Temple and Schur bounds for Fe₃Gd₂ as an edge-capped square

Sites 1, 3 are Gd³⁺ (s = 7/2); sites 2, 4, 5 are Fe³⁺ (s = 5/2). H = Σ J Sᵢ·Sⱼ over 6 bonds (model values, cm⁻¹):
J = 20 on 2–5
J = 2 on 1–2, 1–5
J = −1 on 1–4, 2–3, 3–4
Bound E(S), the lowest energy of total spin S, and find the ground state's spin.

Bounds are rounded outwards (lower ones down, upper ones up), and the squared elements w and the terms of Schur's sum are rounded up. Errors and differences come from the printed numbers.

With S(…) summing spins, H is H₀ = 20 S₂·S₅ + 2 S₁·S(2,5) − S₃·S₄ plus V = −S₁·S₄ − S₂·S₃. If S(2,5), S(1,2,5) and S(3,4) have spins a, b and c, H₀ has Kambe's levels ε = 9 a(a+1) + b(b+1) − 0.5 c(c+1) − 178.5. Piece by piece,
  −S₁·S₄ ≥ −(7/2)×(5/2) = −8.75
  −S₂·S₃ ≥ −(5/2)×(7/2) = −8.75
So V ≥ −8.75 − 8.75 = −17.5.

By Weyl, a sector's nth level is at least its nth ε − 17.5; ρ is this bound for n = 2. Its first Kambe state has ⟨H⟩ = η ≥ E, where each bond of V adds J × projection factors × the dot product of the groups it joins. V's squared elements w to other states follow from 6j symbols, and only nonzero ones are listed. Temple gives E ≥ η − Σw/(ρ − η) if η < ρ. The Schur complement gives E ≥ L if L < ρ and Σ w/(ε − 17.5 − L) ≤ η − L.

S = 19/2, 56 multiplets: (a, b, c) = (0, 7/2, 6) at ε = −183.75, (1, 7/2, 6) at −165.75, (1, 9/2, 6) at −156.75, (1, 9/2, 5) at −150.75, …
  η = −183.75 − 1×(5/12)×21 + 0 = −192.5, and ρ = −183.25.
  To (1, 7/2, 6) at −165.75: w < 27.79
  To (1, 9/2, 6) at −156.75: w < 13.9
  To (1, 9/2, 5) at −150.75: w < 4.254
  Temple: E ≥ −192.5 − 45.944/9.25 ≥ −197.47.
  Schur: L = −195.57 works, as 27.79/12.32 + 13.9/21.32 + 4.254/27.32 ≤ 2.256 + 0.652 + 0.156 = 3.064 ≤ 3.07.

S = 17/2, 81 multiplets: (a, b, c) = (0, 7/2, 6) at ε = −183.75, (0, 7/2, 5) at −177.75, (1, 5/2, 6) at −172.75, (1, 7/2, 6) at −165.75, …
  η = −183.75 − 1×(5/12)×(23/2) + 0 = −4525/24, between −188.5417 and −188.5416, and ρ = −195.25.
  To (0, 7/2, 5) at −177.75: w < 8.0816
  To (1, 5/2, 6) at −172.75: w < 12.123
  To (1, 7/2, 6) at −165.75: w < 8.3337
  To (1, 7/2, 5) at −159.75: w < 1.4966
  To (1, 9/2, 6) at −156.75: w < 21.228
  To (1, 9/2, 5) at −150.75: w < 2.7569
  Temple fails, as η ≥ ρ.
  Schur: L = −196.92 works, as 8.0816/1.67 + 12.123/6.67 + 8.3337/13.67 + 1.4966/19.67 + 21.228/22.67 + 2.7569/28.67 ≤ 4.8393 + 1.8176 + 0.6097 + 0.0761 + 0.9364 + 0.0962 = 8.3753 ≤ 8.3783.

S = 15/2, 108 multiplets: (a, b, c) = (0, 7/2, 6) at ε = −183.75, (0, 7/2, 5) at −177.75, (1, 5/2, 6) at −172.75, (0, 7/2, 4) at −172.75, …
  η = −183.75 − 1×(5/12)×3 + 0 = −185, and ρ = −195.25.
  To (0, 7/2, 5) at −177.75: w < 11.932
  To (1, 5/2, 6) at −172.75: w < 17.546
  To (1, 5/2, 5) at −166.75: w < 0.35216
  To (1, 7/2, 6) at −165.75: w < 0.56713
  To (1, 7/2, 5) at −159.75: w < 2.2096
  To (1, 9/2, 6) at −156.75: w < 23.572
  To (1, 9/2, 5) at −150.75: w < 1.6918
  Temple fails, as η ≥ ρ.
  Schur: L = −196.78 works, as 11.932/1.53 + 17.546/6.53 + 0.35216/12.53 + 0.56713/13.53 + 2.2096/19.53 + 23.572/22.53 + 1.6918/28.53 ≤ 7.7987 + 2.687 + 0.0282 + 0.042 + 0.1132 + 1.0463 + 0.0593 = 11.7747 ≤ 11.78.

S = 13/2, 133 multiplets: (a, b, c) = (0, 7/2, 6) at ε = −183.75, (0, 7/2, 5) at −177.75, (1, 5/2, 6) at −172.75, (0, 7/2, 4) at −172.75, …
  η = −183.75 − 1×(5/12)×(−9/2) + 0 = −181.875, and ρ = −195.25.
  To (0, 7/2, 5) at −177.75: w < 12.68
  To (1, 5/2, 6) at −172.75: w < 18.08
  To (1, 5/2, 5) at −166.75: w < 0.9391
  To (1, 7/2, 6) at −165.75: w < 1.277
  To (1, 7/2, 5) at −159.75: w < 2.348
  To (1, 9/2, 6) at −156.75: w < 22.34
  To (1, 9/2, 5) at −150.75: w < 0.9667
  Temple fails, as η ≥ ρ.
  Schur: L = −196.48 works, as 12.68/1.23 + 18.08/6.23 + 0.9391/12.23 + 1.277/13.23 + 2.348/19.23 + 22.34/22.23 + 0.9667/28.23 ≤ 10.309 + 2.903 + 0.077 + 0.097 + 0.123 + 1.005 + 0.035 = 14.549 ≤ 14.605.

Diagonalization certifies −194.49575 ≤ E(19/2) ≤ −194.49574. Errors from that upper end, relative to η − E ≈ −192.5 + 194.49574 = 1.99574, with Schur and Ritz keeping the lowest Kambe states exactly:
  Weyl: ≥ −201.25 (338%)
  Temple: ≥ −197.47 (149%)
  1 state: ≥ −195.57 (54%), ≤ −192.5 (100%)
  2 states: ≥ −194.73 (12%), ≤ −193.91 (29%)
  3 states: ≥ −194.537 (2.1%), ≤ −194.35 (7.3%)
  5 states: ≥ −194.4998 (0.20%), ≤ −194.471 (1.2%)
  9 states: ≥ −194.49579 (<0.01%), ≤ −194.49538 (0.018%)
Second-order perturbation theory, −192.5 − 27.79/18 − 13.9/27 − 4.254/33 ≈ −194.69, is too low by 9.7% of η − E.

For other spins Weyl gives E(5/2) ≥ −201.25 from (0, 7/2, 6), E(7/2) ≥ −201.25 from (0, 7/2, 6), E(9/2) ≥ −201.25 from (0, 7/2, 6), E(11/2) ≥ −201.25 from (0, 7/2, 6), E(3/2) ≥ −195.25 from (0, 7/2, 5), E(1/2) ≥ −190.25 from (0, 7/2, 4), and no less for the rest. Schur improves that to E(5/2) ≥ −195.39, E(7/2) ≥ −195.59, E(9/2) ≥ −195.84, E(11/2) ≥ −196.15 and E(3/2) ≥ −190.45. That leaves S = 5/2, 7/2, 9/2, 11/2, 13/2, 15/2, 17/2 and 19/2 open. With every sector diagonalized, E(19/2) ≤ −194.49574 and any other spin has E ≥ −192.362, so 19/2 is lowest, by at least 2.13374 cm⁻¹.